Ground-state positivity for a compass model on the complete bipartite graph of 2 + 4 sites

Each site has a spin ½ with Pauli matrices X, Y, Z, and a string is a product of these. Without a trial state, bound ⟨O⟩ from below in every ground state, for
  (a) H = −X₁X₃ − Y₁Y₄ − X₁X₅ − Z₁Z₆ − Z₂Z₃ − Z₂Z₄ − Y₂Y₅ − X₂X₆
    O = X₁X₅
  (b) H = Y₁Y₃ + Z₁Z₄ + X₁X₅ + X₁X₆ + X₂X₃ + X₂X₄ + Z₂Z₅ + Y₂Y₆
    O = −Z₂Z₅
  (c) H = Z₁Z₃ + X₁X₄ + Y₁Y₅ + Z₁Z₆ + X₂X₃ + Y₂Y₄ + Z₂Z₅ + X₂X₆
    O = −X₁X₄

Lower bounds are rounded down. Percentages come from the rounded numbers as printed.

(a) No operator A can lower a ground state's energy E₀, so ⟨A†[H, A]⟩ = ⟨A†(H − E₀)A⟩ ≥ 0. Write Re for the Hermitian part. Squares have nonnegative means in any state. Take
  A₁ = 5Y₅ + 2iX₁Z₅
    [H, A₁] = −4Z₁Y₄Z₅ − 10iX₁Z₅ − 4Y₅ + 4Y₁Z₅Z₆ + 4X₁Y₂X₅
    Re(A₁†[H, A₁]) = −40 + 8Y₁Y₄ + 58X₁X₅ + 8Z₁Z₆ + 8Y₂Y₅
  A₂ = 7 − 3X₁X₅ − 5Y₁Y₄ − 5Z₁Z₆
    A₂² = 108 − 42X₁X₅ − 70Y₁Y₄ − 70Z₁Z₆
Let W = 9Re(A₁†[H, A₁]) + A₂², and compare it with O term by term:
operator | coefficient in W | in 480·O
X₁X₅ | 9·58 − 42 = 480 | 480
Y₁Y₄ | 9·8 − 70 = 2 | 0
Z₁Z₆ | 9·8 − 70 = 2 | 0
Y₂Y₅ | 9·8 = 72 | 0
1 | 9·(−40) + 108 = −252 | 0
So 480·O = W + 252 − 2Y₁Y₄ − 2Z₁Z₆ − 72Y₂Y₅. As ⟨W⟩ ≥ 0 and no string's mean exceeds 1 in size, ⟨O⟩ ≥ (252 − 2 − 2 − 72)/480 = 11/30 ≥ 0.3666.

Numerically (uncertified) the least mean is 0.709, of which the bound proves 52%.

(b) Take
  A₁ = 4X₅ − iZ₂Y₅
    [H, A₁] = 2X₁Z₂Z₅ − 2Y₂X₃Y₅ − 2Y₂X₄Y₅ + 8iZ₂Y₅ − 2X₅ + 2X₂Y₅Y₆
    Re(A₁†[H, A₁]) = −16 − 2X₁X₅ − 2X₂X₃ − 2X₂X₄ − 34Z₂Z₅ − 2Y₂Y₆
  A₂ = 5Y₂ + 2iX₂Z₅ − 2iZ₂X₃ − 2iZ₂X₄ + 2Y₆
    A₂†A₂ = 41 + 20Z₂Z₅ + 20X₂X₃ + 20X₂X₄ + 20Y₂Y₆ + 8X₃X₄
Let W = 10Re(A₁†[H, A₁]) + A₂†A₂:
operator | in W | in 320·O
Z₂Z₅ | 10·(−34) + 20 = −320 | −320
X₁X₅ | 10·(−2) = −20 | 0
X₂X₃ | 10·(−2) + 20 = 0 | 0
X₂X₄ | 10·(−2) + 20 = 0 | 0
Y₂Y₆ | 10·(−2) + 20 = 0 | 0
X₃X₄ | 8 | 0
1 | 10·(−16) + 41 = −119 | 0
So 320·O = W + 119 + 20X₁X₅ − 8X₃X₄. Thus ⟨O⟩ ≥ (119 − 20 − 8)/320 = 91/320 ≥ 0.2843.

Numerically the least mean is 0.345, of which the bound proves 82%.

(c) Take
  A₁ = 7Y₄ − 2iX₁Z₄
    [H, A₁] = 4Y₁Z₃Z₄ + 14iX₁Z₄ − 4Y₄ − 4Z₁Z₄Y₅ + 4Y₁Z₄Z₆ + 4X₁Y₂X₄
    Re(A₁†[H, A₁]) = −56 − 8Z₁Z₃ − 106X₁X₄ − 8Y₁Y₅ − 8Z₁Z₆ − 8Y₂Y₄
  A₂ = 10Z₁ + 5iY₁X₄ + 4Z₃ − 4iX₁Y₅ + 4Z₆
    A₂†A₂ = 173 + 100X₁X₄ + 80Z₁Z₃ + 80Y₁Y₅ + 80Z₁Z₆ + 32Z₃Z₆
Let W = 10Re(A₁†[H, A₁]) + A₂†A₂:
operator | in W | in 960·O
X₁X₄ | 10·(−106) + 100 = −960 | −960
Z₁Z₃ | 10·(−8) + 80 = 0 | 0
Y₁Y₅ | 10·(−8) + 80 = 0 | 0
Z₁Z₆ | 10·(−8) + 80 = 0 | 0
Y₂Y₄ | 10·(−8) = −80 | 0
Z₃Z₆ | 32 | 0
1 | 10·(−56) + 173 = −387 | 0
So 960·O = W + 387 + 80Y₂Y₄ − 32Z₃Z₆. Thus ⟨O⟩ ≥ (387 − 80 − 32)/960 = 55/192 ≥ 0.2864.

Numerically the least mean is 0.512, of which the bound proves 56%.